The electron repulsion of trans-HOPO from density matrices under an energy cap

HOPO is a chain H–O–P–O′ with dihedral angle τ (0° is cis), with z pointing from O to P and H in the yz plane on the +y side. It has O–H = 0.97 Å, O–P = 1.65 Å, O′–P = 1.48 Å, ∠HOP = 112°, ∠O′PO = 108° and τ = 180°. Ĥ is the Coulomb Hamiltonian of 8 electrons (24 more are frozen) in 8 orbitals: 2a″² 12a′² 3a″² 13a′² of Hartree–Fock (RHF) in cc-pVDZ, and the 4 virtual combinations closest to the STO-3G space. Its rounded integrals define a finite-basis problem, not the continuum one. Energies are in mEh, with totals counted from E(RHF) = −491.061 Eh. The Fock levels are 2a″ −582 (71% on O), 12a′ −521 (71% on O′), 3a″ −482 (66% on O′), 13a′ −424 (45% on P), 4a″ 143 (70% on P), 14a′ 381 (58% on P), 15a′ 512 (41% on P) and 16a′ 576 (35% on P). Percentages are uncertified weights of orbitals on atoms and, below, of vectors in excitations i → a of the RHF determinant (only the largest are listed).

ψ is the lowest of 900 ¹A′ states (in Cs), and A is the electron repulsion, Σ1/r_ij over pairs of the 8 active electrons (in Eh). Operators are projected on these states. Enclose ⟨A⟩ in ψ by semidefinite programs over the 583 elements of the one- and two-electron density matrices, given the electron number N, the spin S and an upper bound U on the energy. Bounds are rounded outwards. Widths are taken from the printed bounds; other table entries, intermediate steps and diagnostics use unrounded values.

On the ¹A′ states, verified factorizations give A₋ = 8.99 ≤ A ≤ A₊ = 13.76. Every state has ⟨O†O⟩ ≥ 0 for O ~ aa (D), a†a† (Q) and a†a (G), and ⟨O†O + OO†⟩ ≥ 0 for aaa (T1) and a†aa (T2). For O ~ a†a that keep its spin and spatial symmetry, the eigenstate ψ also obeys 13 Brillouin equations ⟨[Ĥ, O]⟩ = 0 (B) and, being the lowest, stability, ⟨[O†, [Ĥ, O]]⟩ ≥ 0 (St). So ⟨A⟩ lies between the extremes of A over all density matrices that pass these tests and have ⟨Ĥ⟩ ≤ U; no gap is needed. With U = −49.81, from full CI, verified dual solutions give these intervals, whose widths are in units of 0.123, the distance from RHF's 10.343 to the uncertified true 10.220:
conditions | largest block | seconds | energy ≥ | ⟨A⟩ | width
D and occupations ≤ 2 | 21 | 0.39 | −3653 | [5.42, 11.02] | 46
DQ | 21 | 0.49 | −536 | [7.39, 10.59] | 26
DQG | 34 | 1.2 | −55.4 | [10.10, 10.32] | 1.8
DQG + B | 34 | 1.2 | −55.4 | [10.156, 10.252] | 0.78
DQG + T1 + T2 | 260 | 40 | −50.02 | [10.199, 10.240] | 0.33
DQG + T1 + T2 + B | 260 | 37 | −50.02 | [10.210, 10.228] | 0.15

B removes 56% of the DQG width. It cannot raise the energy bound, since the relaxed set is closed under orbital rotations. T1 and T2 take the distance from that bound to U from 5.59 to 0.21, for which a square-root law predicts a width of 0.22×√(0.21/5.59) ≈ 0.043; it is 0.041. Keeping occupations between 0 and 2, DQG + B gives [10.13, 10.26] without D, [10.11, 10.27] without Q and [7.39, 10.32] without G.

On states of this N and S, with the squares O†O sorted by O's spin, the DQG certificates read, with rounded multipliers, A − 10.10 ⪰ 0.00893(U − Ĥ) + squares, whose mean in ψ includes 69% from singlet G, 11% from singlet Q and 8.7% from triplet G; and 10.32 − A ⪰ 0.0101(U − Ĥ) + squares, whose mean in ψ includes 63% from singlet G, 12% from triplet G and 10% from singlet Q. DQG's extreme one-electron density matrices (uncertified) differ most in:
element | at the minimum | in ψ | at the maximum
3a″–4a″ | 0.125 | 0.047 | −0.044
2a″–4a″ | 0.102 | 0.059 | 0.028
12a′–14a′ | 0.058 | 0.025 | −0.003
13a′–16a′ | 0.008 | 0.037 | 0.069
The minimum has |⟨[Ĥ, O]⟩| = 120 for the rotation of 3a″ into 4a″, and a violated doublet T2 condition, led by a†(3a″) a(4a″) a(3a″). The maximum has |⟨[Ĥ, O]⟩| = 110 for the rotation of 3a″ into 4a″, and a violated doublet T2 condition, led by a†(3a″) a(4a″) a(3a″).

Looser caps give these intervals, beside the extremes over genuine states under the same cap:
cap U | all ¹A′ states (uncertified) | DQG | DQG + B | DQG + B + St
none | – | [8.95, 13.76] | [9.19, 13.53] | [9.26, 11.38]
0 (RHF) | [9.94, 10.56] | [9.90, 10.57] | [10.05, 10.37] | [10.05, 10.36]
−46.8 (CISD) | [10.14, 10.30] | [10.07, 10.35] | [10.14, 10.27] | [10.14, 10.27]
−49.81 (full CI) | [10.2153, 10.2240] | [10.10, 10.32] | [10.156, 10.252] | [10.156, 10.252]

Under the RHF and CISD caps, DQG + B gives a narrower interval than perfect knowledge of which density matrices belong to states would. With no cap, B and St leave 44% of DQG's interval, and B alone 90%. The RHF value, 10.34305, is first excluded by DQG, and DQG + T1 + T2 + B proves that correlation in this space lowers ⟨A⟩ by 0.115 to 0.134 Eh.